²³Ne in Elliott's model with pairing: Casimir bounds

²³Ne is modelled as two protons and five neutrons in the sd shell, a finite basis of six oscillator orbitals, outside ¹⁶O. In MeV,
H = −0.02 Q·Q − 0.2 P,
where Q = Σ √(16π/5) r²Y₂ is Elliott's quadrupole operator within the shell (oscillator length 1), and P is isovector pairing, which has the eigenvalue 6 on one fully coherent L = S = 0 pair. Bound the ground-state energy E.

After allowing for any numerical error, bounds are rounded outwards (lower ones down, upper ones up). Gaps come from the printed numbers.

E is at least the sum of the terms' separate minima, which group theory bounds. Q·Q = 4C − 3L(L + 1) ≤ 4C, with the SU(3) Casimir C = λ² + μ² + λμ + 3λ + 3μ. The orbital symmetry is a Young diagram of 7 boxes, with at most four columns (for the four spin–isospin states), the first two holding at least 5. Its greatest C comes from giving its rows to orbitals (n_z, n_x, n_y) in an extreme order, with λ = Σ(n_z − n_x) and μ = Σ(n_x − n_y). For [4 2 1],
4·(2,0,0) + 2·(1,1,0) + (1,0,1) = (11, 2, 1), so (λ, μ) = (9, 1) and C = 121.
Another order gives 4·(2,0,0) + 2·(1,1,0) + (0,2,0) = (10, 4, 0), so (λ, μ) = (6, 4) and C = 106.
The best eight of the nine diagrams are:
diagram | quanta | (λ, μ) | C | −0.08 C
[4 2 1] | (11, 2, 1) | (9, 1) | 121 | −9.68
[3 3 1] | 3·(2,0,0) + 3·(1,1,0) + (1,0,1) = (10, 3, 1) | (7, 2) | 94 | −7.52
[4 1 1 1] | 4·(2,0,0) + (1,1,0) + (1,0,1) + (0,2,0) = (10, 3, 1) | (7, 2) | 94 | −7.52
[3 2 2] | 3·(2,0,0) + 2·(1,1,0) + 2·(1,0,1) = (10, 2, 2) | (8, 0) | 88 | −7.04
[3 2 1 1] | 3·(2,0,0) + 2·(1,1,0) + (1,0,1) + (0,2,0) = (9, 4, 1) | (5, 3) | 73 | −5.84
[2 2 2 1] | 2·(2,0,0) + 2·(1,1,0) + 2·(0,2,0) + (1,0,1) = (7, 6, 1) | (1, 5) | 49 | −3.92
[3 1 1 1 1] | 3·(2,0,0) + (1,1,0) + (1,0,1) + (0,2,0) + (0,1,1) = (8, 4, 2) | (4, 2) | 46 | −3.68
[2 2 1 1 1] | 2·(2,0,0) + 2·(1,1,0) + (1,0,1) + (0,2,0) + (0,1,1) = (7, 5, 2) | (2, 3) | 34 | −2.72

The SO(5) quasi-spin Casimir gives P = (7 − v)(23 − v)/8 + [t(t + 1) − T(T + 1)]/2, when v nucleons of isospin t are unpaired. For T ≥ 3/2, its greatest values are 15 at (v, t, T) = (1, 1/2, 3/2), 25/2 at (1, 1/2, 5/2), 10 at (3, 3/2, 3/2), 9 at (1, 1/2, 7/2) and 17/2 at (3, 1/2, 3/2). Together, E ≥ −9.68 − 0.2·15 = −12.68 MeV.

The density-matrix conditions DQG (⟨O†O⟩ ≥ 0 for O quadratic in the nucleon operators) and T1, T2 (⟨O†O + OO†⟩ ≥ 0 for cubic O), averaged over isospin with ⟨T²⟩ ≥ 15/4, treat the terms together. The caps Q·Q ≤ 484 and P ≤ 15 can be added to them. Gaps to the best upper bound are shares of the quadrupole energy's cap, 9.68 MeV, and the relaxations' means are uncertified.
method | bound | gap | ⟨Q·Q⟩ | ⟨P⟩ | time
separate minima | ≥ −12.68 | 20% | – | – | –
DQG | ≥ −15.01 | 44% | 569.97 | 18.05 | 60 ms
DQG, caps | ≥ −12.68 | 20% | 484.00 | 15.00 | 60 ms
DQG, T1, T2 | ≥ −12.81 | 22% | 510.70 | 12.94 | 0.9 s
DQG, T1, T2, caps | ≥ −12.64 | 20% | 484.00 | 14.76 | 0.8 s
Hartree–Fock | ≤ −9.31 | – | 425.67 | 3.99 | 0.1 s
diagonalization | ≤ −10.71 | – | 470.19 | 6.55 | 0.2 s

The DQG optimum exceeds Q·Q's cap by 85.97 and P's cap by 3.05. Adding one cap alone raises its bound to −13.34 for Q·Q and −14.69 for P. With T1 and T2, the optimum exceeds Q·Q's cap by 26.7. Bounding only the mean of T² admits states of lower isospin, for which these caps needn't hold. In the best trial state, the terms fall short of their caps by 0.02·(484 − 470.19) ≈ 0.28 MeV (Q·Q) and 0.2·(15 − 6.55) ≈ 1.69 MeV (P). In all, −12.64 ≤ E ≤ −10.71 MeV, with the lower bound from the row for DQG, T1, T2 and caps, whose own certificate isn't printed. Any other diagram raises the separate minima by at least 2.16, and E is at most 1.97 above them, so the ground state has weight at least 1 − 1.97/2.16 ≥ 0.08 in [4 2 1].